Free energy of the Blume–Emery–Griffiths model on the triangular lattice

The infinite triangular lattice has a site at each integer (x,y). Bonds join sites that differ by (1,0), (0,1) or (1,−1). Each site has a spin σ = +1, 0 or −1. The Boltzmann weight has a factor (3/5)^(σᵢσⱼ) · (3/4)^(σᵢ²σⱼ²) for each bond and (1/5)^(σᵢ²) for each site. Z sums these weights on a box of N sites with free boundaries. Bound p = lim (ln Z)/N, which is −βf per site.

Bounds are rounded outwards (lower ones down, upper ones up). Gaps and percentages come from the printed numbers.

Give the states +, 0, − independent probabilities (1/9, 7/9, 1/9) on every site. By Gibbs–Bogoliubov, p is at least any state's entropy plus its mean log weight, here 0.6837 + (4/27) ln(3/4) + (2/9) ln(1/5), so p ≥ 0.2834.

Order the sites by y, then x, and write the weight as a product of one factor W per site, which depends on that site and on a few earlier ones, its shield. Summing over the last site turns its W into a number R(shield), and so on backwards, so each site multiplies Z by between min R and max R. Moving a positive factor from some sites in one W to their translates in another leaves p unchanged, and can make R more even. Site 0 is the origin, and its shield is the first k of 1, 2, … = (−1,0), (1,−1), (0,−1), (2,−1), (3,−1), (−2,0), (4,−1), (−3,0). Shield states are listed up to reversing all spins.

With nothing moved, only the sites that interact with site 0 matter.
W = (3/5)^(σ₀σ₁ + σ₀σ₂ + σ₀σ₃) · (3/4)^(σ₀²σ₁² + σ₀²σ₂² + σ₀²σ₃²) · (1/5)^(σ₀²), so R(+++) = 0.018 + 1 + 0.391 = 1.409, R(++0) = R(+0+) = R(0++) = 0.0405 + 1 + 0.3125 = 1.353, R(++−) = R(+−+) = R(+−−) = 0.0506 + 1 + 0.1406 ≈ 1.191, R(+00) = R(0+0) = R(00+) = 0.090 + 1 + 0.250 = 1.340, R(+0−) = R(+−0) = R(0+−) = 2×0.1125 + 1 = 1.225, R(000) = 2×0.200 + 1 = 1.400.
Hence, rounding outwards, 1.191 ≤ e^p ≤ 1.409, and 0.174 ≤ p ≤ 0.343.

At k = 3, move factors from 1 to 0; 3 to 0; 1,3 to 0,2 and 2,3 to 0,1.
W = (3/5)^(σ₀σ₁ + σ₀σ₂ + σ₀σ₃) · (3/4)^(σ₀²σ₁² + σ₀²σ₂² + σ₀²σ₃²) · (1/5)^(σ₀²) · (13/14)^(σ₀² − σ₁²) · (30/31)^(σ₀² − σ₃²) · (27/26)^(σ₀σ₂ − σ₁σ₃) · (24/23)^(σ₀σ₁ − σ₂σ₃), so R(+++) = 1.378, R(++0) = 1.398, R(++−) = 0.059 + 1.206 + 0.141 = 1.406, R(+0+) = 1.401, R(+00) = 1.400, R(+0−) = 1.389, R(+−+) = 1.310, R(+−0) = 0.1094 + 1.0769 + 0.1083 ≈ 1.295, R(+−−) = 1.298, R(0++) = 1.295, R(0+0) = 1.300, R(0+−) = 1.296, R(00+) = 1.349, R(000) = 1.359.
Hence, rounding outwards, 1.294 ≤ e^p ≤ 1.406, and 0.257 ≤ p ≤ 0.341.

At k = 4, move factors from 1 to 0; 2 to 0; 1,2 to 0,4; 1,3 to 0,2 and 2,3 to 0,1.
W = (3/5)^(σ₀σ₁ + σ₀σ₂ + σ₀σ₃) · (3/4)^(σ₀²σ₁² + σ₀²σ₂² + σ₀²σ₃²) · (1/5)^(σ₀²) · (25/26)^(2σ₀² − σ₁² − σ₂²) · (25/24)^(σ₀σ₄ − σ₁σ₂) · (29/28)^(σ₀σ₁ + σ₀σ₂ − σ₁σ₃ − σ₂σ₃). The 41 sums run from R(++++) = 0.018 + 0.968 + 0.313 = 1.299 to R(000+) = 0.1926 + 1 + 0.1775 ≈ 1.370.
Hence, rounding outwards, 1.299 ≤ e^p ≤ 1.371, and 0.261 ≤ p ≤ 0.316.

Next, arbitrary moved factors are optimized for each side separately, the lower one by a local search. The upper bound is then the Markov entropy decomposition, which replaces the entropy per site by that of a site given its shield. Gaps are relative to Δ = p + 0.3579, the gain over uniformly random states, which is 0.660 at the midpoint of the best bounds.
k | shield states | p ≥ | p ≤ | gap/Δ | time
3 | 14 | 0.294 | 0.313 | 2.9% | 0.09 s
4 | 41 | 0.3014 | 0.3034 | 0.30% | 0.1 s
5 | 122 | 0.3015 | 0.3032 | 0.26% | 0.1 s
6 | 365 | 0.30232 | 0.30250 | 0.027% | 0.3 s
7 | 1,094 | 0.30233 | 0.30249 | 0.024% | 0.7 s
8 | 3,281 | 0.302403 | 0.302416 | 0.0020% | 6 s

Adding (−3,0) at k = 8 divides the gap by 12, while adding (4,−1) at k = 7 removes 11% of it. The Bethe approximation, 0.3044, lies 0.30% of Δ above the best upper bound. At k = 6, the upper bound is 0.343 with nothing moved, 0.3383 with one-site factors, 0.30283 with pairs and 0.30250 with triples, as with all factors.

The local distribution that attains the k = 8 upper bound has, uncertified, ⟨σᵢσⱼ⟩ = −0.021, ⟨σᵢ²σⱼ²⟩ = 0.051 and ⟨σᵢ²⟩ = 0.238, against 0, 0.049 and 0.222 in the product state. With the weight (1/5)^(σᵢ²) changed to w^(σᵢ²), w = 20/101 gives p ≤ 0.300058 and w = 101/500 gives p ≤ 0.304789. As p is convex in ln w, with slope ⟨σᵢ²⟩, chords to p ≥ 0.302403 prove 0.2356 ≤ ⟨σᵢ²⟩ ≤ 0.2398, averaged over sites.